The electric field gradient at B in triplet BSi⁺ from density matrices under an energy cap

BSi⁺ has a bond of 2.11 Å, with z pointing from B to Si. Ĥ is the Coulomb Hamiltonian of 6 electrons (12 more are frozen) in 8 orbitals: 5σ² 6σ² 7σ¹ 2π¹ of Hartree–Fock (ROHF) in cc-pVTZ, and the 4 virtual combinations closest to the STO-3G space. Its rounded integrals define a finite-basis problem, not the continuum one. Energies are in mEh, with totals counted from E(ROHF) = −313.172 Eh. The spin-averaged Fock levels are 5σ −911 (57% on Si), 6σ −672 (70% on Si), 7σ −400 (87% on B), 2π −378/−174, 3π −64/−40 and 8σ 153 (60% on Si). Percentages are uncertified weights of orbitals on atoms and, below, of vectors in excitations i → a of the ROHF determinant (only the largest are listed).

ψ is the lowest of 384 ³B₂ states (in C₂v), and A is the electric field gradient at B, Σq(3z² − r²)/r⁵ over all other charges q, about that nucleus (in a.u.). Operators are projected on these states. Enclose ⟨A⟩ in ψ by semidefinite programs over the 352 elements of the spin-averaged one- and two-electron density matrices, given the electron number N, the spin S and an upper bound U on the energy. Only the mean of S² is imposed, which is weaker than working in the state of largest S_z. Bounds are rounded outwards. Widths are taken from the printed bounds; other table entries, intermediate steps and diagnostics use unrounded values.

The one-electron matrix of A has the rounded eigenvalues −1.038, −0.067, −0.02, −0.018, −0.012, 0.006, 0.42, 0.532, and the nuclei and frozen electrons add 0.125. Filling the unrounded ones from either end with 4 up spins and 2 down spins gives A₋ = −2.13 ≤ A ≤ A₊ = 2.03. Shell by shell, ROHF gives 0.1250 (nuclei and frozen electrons) − 2×0.0930 (5σ) − 2×0.0261 (6σ) − 0.4394 (7σ) + 0.0903 (2π) ≈ −0.462. Every state has ⟨O†O⟩ ≥ 0 for O ~ aa (D), a†a† (Q) and a†a (G), and ⟨O†O + OO†⟩ ≥ 0 for aaa (T1) and a†aa (T2). For O ~ a†a that keep its spin and spatial symmetry, the eigenstate ψ also obeys 8 Brillouin equations ⟨[Ĥ, O]⟩ = 0 (B) and, being the lowest, stability, ⟨[O†, [Ĥ, O]]⟩ ≥ 0 (St). So ⟨A⟩ lies between the extremes of A over all density matrices that pass these tests and have ⟨Ĥ⟩ ≤ U; no gap is needed. With U = −64.20, from full CI, verified dual solutions give these intervals, whose widths are in units of 0.0896, the distance from ROHF's −0.4622 to the uncertified true −0.3726:
conditions | largest block | seconds | energy ≥ | ⟨A⟩ | width
D and occupations ≤ 2 | 16 | 0.40 | −1358 | [−2.12, 1.78] | 44
DQ | 16 | 0.33 | −838 | [−1.58, 1.34] | 33
DQG | 24 | 0.88 | −103 | [−0.75, 0.34] | 12
DQG + B | 24 | 0.67 | −103 | [−0.62, 0.30] | 10
DQG + T1 + T2 | 160 | 21 | −76 | [−0.58, −0.01] | 6.4
DQG + T1 + T2 + B | 160 | 21 | −76 | [−0.48, −0.05] | 4.8

B removes 16% of the DQG width. It cannot raise the energy bound, since the relaxed set is closed under orbital rotations. T1 and T2 take the distance from that bound to U from 38.8 to 11.8, for which a square-root law predicts a width of 1.09×√(11.8/38.8) ≈ 0.60; it is 0.57. Keeping occupations between 0 and 2, DQG + B gives [−0.77, 0.52] without D, [−0.69, 0.40] without Q and [−1.48, 1.34] without G.

On states of this N and S, with the squares O†O sorted by O's spin, the DQG certificates read, with rounded multipliers, A + 0.75 ⪰ 0.00547(U − Ĥ) + squares, whose mean in ψ includes 35% from singlet G, 21% from triplet G and 19% from singlet Q; and 0.34 − A ⪰ 0.00974(U − Ĥ) + squares, whose mean in ψ includes 36% from singlet G, 19% from singlet D and 17% from triplet D. DQG's extreme one-electron density matrices (uncertified) differ most in:
element | of A | at the minimum | in ψ | at the maximum
7σ | −0.439 | 1.036 | 1.004 | 0.371
2π (one orbital) | 0.13 | 0.114 | 0.045 | 0.690
6σ–7σ | 0.087 | 0.012 | 0.089 | 0.342
2π–3π | 0.246 | −0.019 | −0.0002 | 0.258
The minimum has |⟨[Ĥ, O]⟩| = 170 for the rotation of 7σ into 8σ, and a violated doublet T2 condition, led by a†(7σ) a(2π) a(6σ). The maximum has |⟨[Ĥ, O]⟩| = 38 for the rotation of 2π into 3π, and a violated doublet T2 condition, led by a†(2π) a(2π) a(3π).

Looser caps give these intervals, beside the extremes over genuine states under the same cap:
cap U | all ³B₂ states (uncertified) | DQG | DQG + B | DQG + B + St
none | – | [−2.13, 2.03] | [−2.06, 2.01] | [−1.68, 1.72]
0 (ROHF) | [−0.91, 0.19] | [−1.02, 0.67] | [−0.82, 0.61] | [−0.82, 0.61]
−60.5 (CISD) | [−0.51, −0.24] | [−0.77, 0.37] | [−0.63, 0.33] | [−0.63, 0.33]
−64.20 (full CI) | [−0.3767, −0.3686] | [−0.75, 0.34] | [−0.62, 0.30] | [−0.62, 0.30]

With no cap, B and St leave 82% of DQG's interval, and B alone 98%. Every interval contains the ROHF value, −0.462, so the direction of the correlation shift is not decided. ⟨A⟩ is negative, as DQG + T1 + T2 is the first to prove.